Three-index conditions on a few orbitals: triplet VCH, (8e, 9o)

The model geometry, chosen for the triplet, is linear, with these bond lengths in Å: V–C 1.66; C–H 1.11. H is the Coulomb Hamiltonian of 8 electrons in the 9 natural orbitals of a ³A₁ CASSCF/cc-pVDZ solution, with 11 inner orbitals (7 a₁, 2 b₁, 2 b₂) kept full. This finite model is defined by its integrals in double precision, and its lower bounds say nothing about the continuum.

Orbitals (C2v labels; main atomic weights; outer means beyond the valence shells):
1 (a₁): σ(V–C); C 2p 37%, C 2s 32%, V 3d 23%
2 (b₁), 3 (b₂): π(V–C); C 2p 50%, V 3d 49%
4 (a₁): V 3dδ
5 (a₁): σ on V; V 4s 80%, V 3d 13%
6 (b₁), 7 (b₂): π*(V–C); V 3d 49%, C 2p 49%
8 (a₁): σ*(V–C); V 3d 54%, C 2s 19%
9 (a₂): outer C dδ

The determinant Φ with occupations |222110000⟩ and unpaired spins up lies at −981.1040 hartree. E is H's lowest triplet eigenvalue, in millihartree (mEh) from there, and −E will be called the correlation energy. On which orbitals must T1 and T2′ be imposed to mend the DQG lower bound?

Energy bounds are rounded outwards (lower ones down, upper ones up). The gaps and percentages that follow come from the printed numbers.

⟨H⟩ is linear in the one- and two-electron density matrices (the moments), so its minimum under conditions that every state obeys is a lower bound, here certified in interval arithmetic. The minimizing moments are called the optimum. With annihilators a, occupations n = a†a and their total N, ⟨B†B⟩ ≥ 0 for any linear combination B of monomials aa (D), a†a† (Q) or a†a (G). For aaa (T1) or a†aa (T2), the three-electron terms cancel in ⟨B†B + BB†⟩ ≥ 0. T2′ is ⟨B†B + CC†⟩ ≥ 0, where C is of type a†aa and B adds single annihilators to it. With S_z = S = 1, the sum rules are ⟨X(N↑ − 5)⟩ = ⟨X(N↓ − 3)⟩ = ⟨XS₊⟩ = 0 for X = 1 or a†a.

Full CI (1,856 ³A₁ functions) gives a state Ψ with the leading weights |222110000⟩ 0.802, |211111100⟩ 0.033, |202112000⟩ 0.031, |220110200⟩ 0.031, |212111000⟩ 0.018, |221110100⟩ 0.018 and occupations 1.941, 1.837, 1.837, 1.000, 0.997, 0.162, 0.162, 0.061, 0.003. Ψ proves E ≤ −206.68 and is numerically exact, so a lower bound's gap to that is its own slack. DQG gives E ≥ −226.18 in 1.8 s, a gap of 19.50 mEh, or 9.4% of the correlation energy.

Restricted to k orbitals, T1 and T2′ are matrices with one row for each operator, or C(2k,3) + 2k C(2k,2) + 2k rows. The DQG optimum, with (uncertified) occupations 1.932, 1.805, 1.805, 0.999, 0.998, 0.191, 0.191, 0.072, 0.007, violates them by over 10⁻⁵ on 19 of the 36 pairs, 76 of the 84 triples and 126 of the 126 quadruples of orbitals. An eigenvalue is the least value of a condition's mean square over B with coefficients of norm 1. Each line below adds the conditions on one of the most violated sets to DQG, or on all sets of a size at once, as separate matrices.
orbitals | rows | lowest eigenvalue | E ≥ | DQG gap closed
{4,6} | 32 | −0.0047 | −226.12 | 0.3%
{4,7} | 32 | −0.0047 | −226.12 | 0.3%
{2,4,6} | 116 | −0.0060 | −226.04 | 0.7%
{3,4,7} | 116 | −0.0060 | −226.04 | 0.7%
{2,4,8} | 116 | −0.0057 | −226.06 | 0.6%
{2,3,4,6} | 288 | −0.010 | −225.95 | 1.2%
{2,3,4,7} | 288 | −0.010 | −225.95 | 1.2%
{2,4,6,7} | 288 | −0.0088 | −225.97 | 1.1%
{3,4,6,7} | 288 | −0.0088 | −225.97 | 1.1%
all pairs | 1152 | – | −225.97 | 1.1%

Now grow the best of those quadruples, 2, 3 [π(V–C)], 4 [V 3dδ] and 7 [π*(V–C)], by adding each time the orbital that exposes the lowest eigenvalue. The DQG optimum violates T1 on the set. For B = a₇↓a₄↓a₄↑ (braces are anticommutators), {B†, B} = n₄↑n₄↓n₇↓ + (1−n₄↑)(1−n₄↓)(1−n₇↓) = 1 − n₄↑ − n₄↓ − n₇↓ + n₄↑n₄↓ + n₄↑n₇↓ + n₄↓n₇↓ has the mean 0.001 in Ψ, but −0.005 in that optimum.
The DQG optimum violates T2′ on the set. For B = a†₂↓a₄↓a₄↑, {B†, B} = (1−n₂↓)n₄↑n₄↓ + n₂↓(1−n₄↑)(1−n₄↓) = n₂↓ − n₂↓n₄↑ − n₂↓n₄↓ + n₄↑n₄↓ has the mean 0.001 in Ψ, but −0.004 in that optimum. With 288 rows on {2,3,4,7} (2.0 s), E ≥ −225.95: 1.2% of the DQG gap is closed.

Adding orbital 1, 5, 6, 8 or 9 would expose an eigenvalue of −0.0047, −0.0035, −0.0069, −0.0042 or −0.00089, so 6 [π*(V–C)] is next. The previous optimum violates T1 on the enlarged set. Take B₁ = a₆↓a₆↑a₄↑ and B₂ = a₆↑a₄↓a₂↑.
rounded mean of | Ψ | optimum
{B₁†, B₁} = n₄↑n₆↑n₆↓ + (1−n₄↑)(1−n₆↑)(1−n₆↓) = 1 − n₄↑ − n₆↑ − n₆↓ + n₄↑n₆↑ + n₄↑n₆↓ + n₆↑n₆↓ | 0.0534 | 0.0587
{B₂†, B₂} = n₂↑n₄↓n₆↑ + (1−n₂↑)(1−n₄↓)(1−n₆↑) | 0.0158 | 0.0187
{B₁†, B₂} = −[n₆↑ + (1−n₆↑)]a†₄↑a†₆↓a₄↓a₂↑ = −a†₄↑a†₆↓a₄↓a₂↑ | −0.0262 | −0.0352
In the last column the cross term's size exceeds the Cauchy–Schwarz limit √(0.0587×0.0187) = 0.0331. For B = B₁ + 2B₂, ⟨B†B + BB†⟩ = 0.0587 + 4×0.0187 − 4×0.0352 = −0.0073, against 0.0118 in Ψ.
The previous optimum violates T2′ on the enlarged set. Take B₁ = a†₇↓a₆↓a₆↑ and B₂ = a†₃↑a₆↑a₂↑.
rounded mean of | Ψ | optimum
{B₁†, B₁} = n₆↑n₆↓(1−n₇↓) + (1−n₆↑)(1−n₆↓)n₇↓ = n₇↓ + n₆↑n₆↓ − n₆↑n₇↓ − n₆↓n₇↓ | 0.0802 | 0.1082
{B₂†, B₂} = n₂↑(1−n₃↑)n₆↑ + (1−n₂↑)n₃↑(1−n₆↑) | 0.0105 | 0.0072
{B₁†, B₂} = −[n₆↑ + (1−n₆↑)]a†₃↑a†₆↓a₇↓a₂↑ = −a†₃↑a†₆↓a₇↓a₂↑ | 0.0218 | 0.0314
In the last column the cross term's size exceeds the Cauchy–Schwarz limit √(0.1082×0.0072) = 0.0279. For B = B₁ − 3B₂, ⟨B†B + BB†⟩ = 0.1082 + 9×0.0072 − 6×0.0314 = −0.0154, against 0.0439 in Ψ. With 580 rows on {2,3,4,6,7} (2.5 s), E ≥ −225.50: 3.5% of the DQG gap is closed.

Adding orbital 1, 5, 8 or 9 would expose an eigenvalue of −0.0050, −0.0036, −0.0052 or −0.0019, so 8 [σ*(V–C)] is next. The previous optimum violates T1 on the enlarged set. For B = a₈↑a₄↓a₄↑, {B†, B} = n₄↑n₄↓n₈↑ + (1−n₄↑)(1−n₄↓)(1−n₈↑) = 1 − n₄↑ − n₄↓ − n₈↑ + n₄↑n₄↓ + n₄↑n₈↑ + n₄↓n₈↑ has the rounded mean 0.000 in Ψ, but −0.003 in that optimum.
The previous optimum violates T2′ on the enlarged set. Take B₁ = a†₂↑a₈↑a₄↑ and B₂ = a†₂↓a₄↓a₄↑.
rounded mean of | Ψ | optimum
{B₁†, B₁} = (1−n₂↑)n₄↑n₈↑ + n₂↑(1−n₄↑)(1−n₈↑) = n₂↑ − n₂↑n₄↑ − n₂↑n₈↑ + n₄↑n₈↑ | 0.02690 | 0.02761
{B₂†, B₂} = (1−n₂↓)n₄↑n₄↓ + n₂↓(1−n₄↑)(1−n₄↓) | 0.00063 | 0.00050
{B₁†, B₂} = −[n₄↑ + (1−n₄↑)]a†₂↓a†₈↑a₄↓a₂↑ = −a†₂↓a†₈↑a₄↓a₂↑ | 0.00145 | 0.00383
In the last column the cross term's size exceeds the Cauchy–Schwarz limit √(0.02761×0.00050) = 0.00372. For B = B₁ − 7B₂, ⟨B†B + BB†⟩ = 0.02761 + 49×0.00050 − 14×0.00383 = −0.00151, against 0.03747 in Ψ. With 1,024 rows on {2,3,4,6,7,8} (3.3 s), E ≥ −224.82: 7.0% of the DQG gap is closed.

Adding orbital 1, 5 or 9 would expose an eigenvalue of −0.011, −0.0042 or −0.0049, so 1 [σ(V–C)] is next. With 1,652 rows on {1,2,3,4,6,7,8} (5.9 s), E ≥ −220.10: 31% of the DQG gap is closed.

Adding orbital 5 or 9 would expose an eigenvalue of −0.0089 or −0.0084, so 5 [σ on V] is next. With 2,496 rows on {1,2,3,4,5,6,7,8} (11 s), E ≥ −216.04: 52% of the DQG gap is closed.

Orbital 9 [outer C dδ] comes last. With 3,588 rows on {1,2,3,4,5,6,7,8,9} (26 s), E ≥ −209.67: 85% of the DQG gap is closed, and 2.99 mEh (1.4% of the correlation energy) is left.

So 8 of the 9 orbitals, with 70% of the rows, bring 61% of what all 9 gain.